A donor in an anisotropic sheet and a parabolic channel

The masses along x and y are 1 and 0.5. In effective atomic units H = ½p_x² + p_y² + y² − 1/r. Enclose E, the lowest level with even parity under x → −x and even parity under y → −y, in the 2D continuum.

Bounds are rounded outwards (lower ones down, upper ones up). Gaps and percentages come from the printed numbers.

Without the attraction the spectrum starts at E₀ = 1, the zero-point energy of the well.

Lowering every inverse mass to 1 and dropping the harmonic term leaves a Coulomb level with n = 1/2, so E ≥ −1/(2·1·0.5²) ≥ −2.000. From above, the trial function e^(−λr) with n, abs(m) = 1/2, 0 has ⟨H⟩ = 0.75λ² − 2λ + 0.75/λ², and λ = 1.6 gives E ≤ −0.987.

To prove E ≥ ε, show that H − ε has no negative eigenvalue. For a share t of the kinetic energy, write H − ε = [t(p² + λ²)/2 − 1/r] + W. The bracket is diagonal in the Sturmians, which are Coulomb functions with the common exponent λ and ⟨1/r⟩ = 1. Its entries are tλn − 1, with n = radial nodes + |m| + ½, so only the first few are negative. W is a sum of squares ‖Xψ‖². Projecting each Xψ on a few Sturmians can only lower it, and leaves a finite matrix (Bazley–Fox).

Take t = 1, λ = 1.85 and ε = −1.212, so that W = 0.5|p_y − iy|² + 0.5y² + 0.00075 in this sector, where |X|² means X†X. Drop the last term, which is positive. Let c₁ to c₈ be ψ's coefficients on (n, abs(m)) = (1/2, 0), (3/2, 0), (5/2, 0), (5/2, 2), (7/2, 0), (7/2, 2), (9/2, 0), (9/2, 2). The bracket is nonnegative on all others, and on these it gives
  −0.075c₁² + 1.775c₂² + 3.625c₃² + 3.625c₄² + 5.475c₅² + 5.475c₆² + 7.325c₇² + 7.325c₈².
Projected on n ≤ 5/2, the term in |p_y − iy|² adds
  0.08719(c₁ + 1.857c₂ − 0.4164c₃ + 2.624c₄ − 3.216c₅ + 3.151c₆ + 0.7750c₇ − 0.8665c₈)²
  + 0.02573(c₂ − 7.662c₃ + 5.608c₄ + 8.264c₅ − 8.600c₆ − 1.603c₇ + 1.792c₈)².
The term in y² adds
  0.02961(c₁ − 3c₂ + 3c₃ − (5√3/3)c₄ − c₅ + (√15/3)c₆)²
  + 0.1185(c₂ − 3c₃ + (5√3/6)c₄ + 3c₅ − (2√15/3)c₆ − c₇ + (√5/2)c₈)².
The sum has the diagonal 0.0418, 2.49, 6.48, 5.53, 9.23, 9.08, 7.56, 7.62. Eliminating c₈ down to c₁ gives the pivots 7.62, 7.55, 8.86, 7.66, 5.35, 4.94, 2.24, 0.018. With no negative pivots, E ≥ −1.212.

Now every square is projected on n ≤ N + 1 and abs(m) ≤ max abs(m) + 1. The upper bound is Rayleigh–Ritz's on n ≤ N, with its own λ, and both are checked in interval arithmetic.
N | max abs(m) | functions | λ | t | lower | upper | gap/binding | seconds, given λ
1/2 | 0 | 1 | 1.8 | 0.99997 | −1.24 | −0.987 | 0.12 | 0.04
3/2 | 1 | 2 | 1.8 | 0.99997 | −1.152 | −1.015 | 0.067 | 0.05
5/2 | 2 | 4 | 1.8 | 0.996 | −1.112 | −1.0485 | 0.031 | 0.05
9/2 | 4 | 9 | 1.8 | 0.98 | −1.083 | −1.0544 | 0.014 | 0.05
13/2 | 6 | 16 | 1.8 | 0.97 | −1.073 | −1.0558 | 0.0084 | 0.08
19/2 | 9 | 30 | 1.8 | 0.97 | −1.0651 | −1.05633 | 0.0043 | 0.05
27/2 | 13 | 56 | 1.8 | 0.97 | −1.0612 | −1.05640 | 0.0023 | 0.06
39/2 | 17 | 108 | 1.8 | 0.97 | −1.0589 | −1.05644 | 0.0012 | 0.1
55/2 | 21 | 198 | 1.8 | 0.97 | −1.0578 | −1.05645 | 6.6e-4 | 0.2
79/2 | 27 | 378 | 1.8 | 0.97 | −1.05710 | −1.05646 | 3.1e-4 | 0.5
109/2 | 35 | 684 | 1.8 | 0.97 | −1.05681 | −1.05646 | 1.7e-4 | 1
The binding energy obeys 2.05646 ≤ E₀ − E ≤ 2.05681, and relative gaps use its lower end. The earlier lower bounds fall short of the best upper one by 46% (heaviest mass) and 7.6% (the worked projection).

At N = 55/2 and ε = −1.0578, W = 0.015p_x² + 0.515|p_y − iy|² + 0.485y² + 0.0014. Without the term in p_x², the bound is −1.082; without |p_y − iy|², the bound is −1.44; without y², the bound is −1.21.

Keeping only the lowest angular momenta, at N = 55/2 and the same λ, with t searched afresh:
max abs(m) | its weight in ψ at N = 109/2 (uncertified) | lower | upper
0 | 0.9963 | −1.0627 | −1.020
2 | 0.0036 | −1.0579 | −1.0555
4 | 6.2e-5 | −1.0578 | −1.05644
6 | 6.1e-7 | −1.0578 | −1.05645
8 | 1.6e-8 | −1.0578 | −1.05645

The best Ritz function's moments (uncertified), with the first trial's in brackets, are ⟨1/r⟩ ≈ 3.19 (3.20), ⟨x²⟩ ≈ 0.227 (0.293), ⟨y²⟩ ≈ 0.271 (0.293), ⟨p_x²⟩ ≈ 1.52 (1.28) and ⟨p_y²⟩ ≈ 1.11 (1.28).

Other levels, bounded the same way:
sector | level | lower | upper | level − E ≥ | ≤
odd in x, even in y | 1 | 0.6493 | 0.6495 | 1.7057 | 1.7064

Varying the coefficient of y²:
coefficient of y² | E₀ | binding at least | at most
0.16 | 0.4 | 1.7258 | 1.7266
0.64 | 0.8 | 1.9596 | 1.9605
1 | 1 | 2.0564 | 2.0569
2.56 | 1.6 | 2.2982 | 2.2992